Certifying the spin gap of a C₁₁H₁₁ radical with one hexagon in the Hubbard model

The molecule is C₁₁H₁₁, with the SMILES [CH2]C(=C)C=C1C=CC(=C)C=C1. Its 11 carbons, numbered in that order, have one π orbital each, and the 11 bonds are 1–2–3, 4–5–6–7–8–9, 10–11, 2–4, 5–11 and 8–10. The Hamiltonian is H = −t Σ hᵢⱼ + U Σ nᵢ↑nᵢ↓, where hᵢⱼ = Σσ (c†ᵢσ cⱼσ + h.c.) hops along a bond. Here t = 1 and U = 2, so energies are in units of t.

For 11 π electrons in this finite lattice model, E(S) is the lowest energy with total spin S. Which spin lies lowest, and by how much?

Bounds are rounded outwards (lower ones down, upper ones up). Gaps and percentages come from the rounded numbers.

The Hückel levels are ±2.220, ±1.810, ±1.313, ±1, ±0.268 and 0, so 11 free electrons leave an open shell, with one in the orbital at 0. That level is spanned by |1⟩ − |3⟩. Atoms 1, 3, 4, 6, 8 and 11 form one sublattice, against five in the other, so Lieb's theorem gives S = 1/2, but not the size of the gap. The table has the first four of the six possible spins.

S | multiplets | free electrons | E(S) ≤ (Lanczos vector)
1/2 | 104,544 | −13.22 | −8.877
3/2 | 81,675 | −12.69 | −8.624
5/2 | 24,200 | −10.69 | −7.280
7/2 | 2,904 | −8.06 | −5.358

The trial states suggest Δ = E(3/2) − E(1/2) ≈ 0.253, but a positive lower bound on Δ needs a lower bound on E(3/2) above −8.877. We minimize ⟨H⟩ over moments for which ⟨A†B⟩ is a positive semidefinite matrix, and verify the dual solution in interval arithmetic. The sector enters as ⟨A†Z⟩ = 0 for Z = Σnᵢ − 11 and the total Sᶻ − S and S⁺, which annihilate a multiplet's top state. Moments are averaged over particle–hole conjugation and the four permutations of the atoms that preserve H. Rung 0 draws A and B from 1, cᵢσ, nᵢ, nᵢ↑nᵢ↓, cᵢ↑cᵢ↓ and the spins Sᵢ, and each later rung adds a family, all together with adjoints, spin-rotated images and i ↔ j.

rung | added | moments | seconds | E(1/2) ≥ | E(3/2) ≥ | Δ ≥ | Δ ≤
0 | – | 269 and 269 | 0.5 | −13.222 | −12.686 | −3.809 | 4.598
1 | nᵢ↓cᵢ↑ on the 11 atoms | 362 and 362 | 0.8 | −9.433 | −8.952 | −0.075 | 0.809
2 | Sᶻᵢcⱼ↑ + S⁻ᵢcⱼ↓ on the 11 bonds | 675 and 675 | 2.5 | −9.114 | −8.781 | 0.096 | 0.490
3 | Sᶻᵢcₖ↑ + S⁻ᵢcₖ↓ on the 14 pairs i, k two bonds apart | 1294 and 1294 | 9.2 | −8.994 | −8.736 | 0.141 | 0.370
4 | c†ⱼ↓cᵢ↑cᵢ↓ on the 11 bonds | 1943 and 1943 | 21 | −8.990 | −8.726 | 0.151 | 0.366
5 | nᵢcⱼ↑ on the 11 bonds | 2722 and 2722 | 48 | −8.957 | −8.682 | 0.195 | 0.333
6 | c†ᵢσ cⱼσ′ and cᵢσ cⱼσ′ on the 11 bonds | 3044 and 3044 | 67 | −8.956 | −8.681 | 0.196 | 0.332

Rung 2 is the first to prove Δ > 0, and the last bracket is 54% as wide as the expected gap. For the other spins, rung 1 without the condition on S⁺ gives E(S) ≥ −7.654 for all S ≥ 5/2. So the ground state is a doublet, and these bounds put every other spin at least 0.196 higher. The differences of each rung's two lower bounds, 0.481, 0.333, 0.258, 0.264, 0.275 and 0.275 from rung 1 on, are only estimates. At rung 4, a rotation-invariant mixture with only ⟨S²⟩ ≥ 15/4 has 941 moments and gives E(3/2) ≥ −8.996, a loss of 0.270. Keeping Sᶻ = 3/2 but dropping the condition on S⁺ gives −8.726, with no loss at these digits.

Some uncertified moments at rung 6, beside the symmetry-averaged trial states', are:

moment | S = 1/2, optimum | S = 1/2, trial | S = 3/2, optimum | S = 3/2, trial
⟨Sᶻ₁⟩ | 0.261 | 0.285 | 0.354 | 0.358
⟨Sᶻ₂⟩ | −0.053 | −0.061 | −0.079 | −0.085
⟨Sᶻ₄⟩ | 0.063 | 0.066 | 0.275 | 0.289
⟨Sᶻ₅⟩ | −0.017 | −0.025 | 0.015 | 0.014
⟨Sᶻ₆⟩ | 0.016 | 0.019 | 0.043 | 0.036
⟨Sᶻ₇⟩ | −0.014 | −0.021 | 0.070 | 0.066
⟨Sᶻ₈⟩ | 0.011 | 0.016 | −0.012 | −0.016
⟨Sᶻ₉⟩ | −0.030 | −0.061 | 0.367 | 0.379
⟨h₁₂⟩ | 1.137 | 1.156 | 1.088 | 1.091
⟨h₂₄⟩ | 0.918 | 0.877 | 1.025 | 1.025
⟨h₄₅⟩ | 1.184 | 1.216 | 0.847 | 0.817
⟨h₅₆⟩ | 0.953 | 0.940 | 1.119 | 1.134
⟨h₆₇⟩ | 1.450 | 1.470 | 1.261 | 1.279
⟨h₇₈⟩ | 0.934 | 0.914 | 1.092 | 1.102
⟨h₈₉⟩ | 1.279 | 1.317 | 0.953 | 0.940
electrons per orbital at −1.000 | 1.919 | 1.923 | 1.902 | 1.925
electrons per orbital at −0.268 | 1.648 | 1.700 | 1.027 | 1.003
electrons per orbital at 0.000 | 1.000 | 1.000 | 1.000 | 1.000
electrons per orbital at 0.268 | 0.352 | 0.300 | 0.973 | 0.997
electrons per orbital at 1.000 | 0.081 | 0.077 | 0.098 | 0.075

For other values of U the first rungs give these lower bounds on Δ.

U | E(1/2) ≤ | E(3/2) ≤ | difference | rung 1 | rung 2 | rung 3 | rung 4
1 | −10.829 | −10.482 | 0.347 | 0.241 | 0.289 | 0.308 | 0.314
4 | −6.115 | −5.927 | 0.188 | −0.545 | −0.144 | −0.042 | −0.031
8 | −3.493 | −3.365 | 0.128 | −0.687 | −0.233 | −0.081 | −0.075
16 | −1.819 | −1.750 | 0.069 | −0.454 | −0.154 | −0.034 | −0.032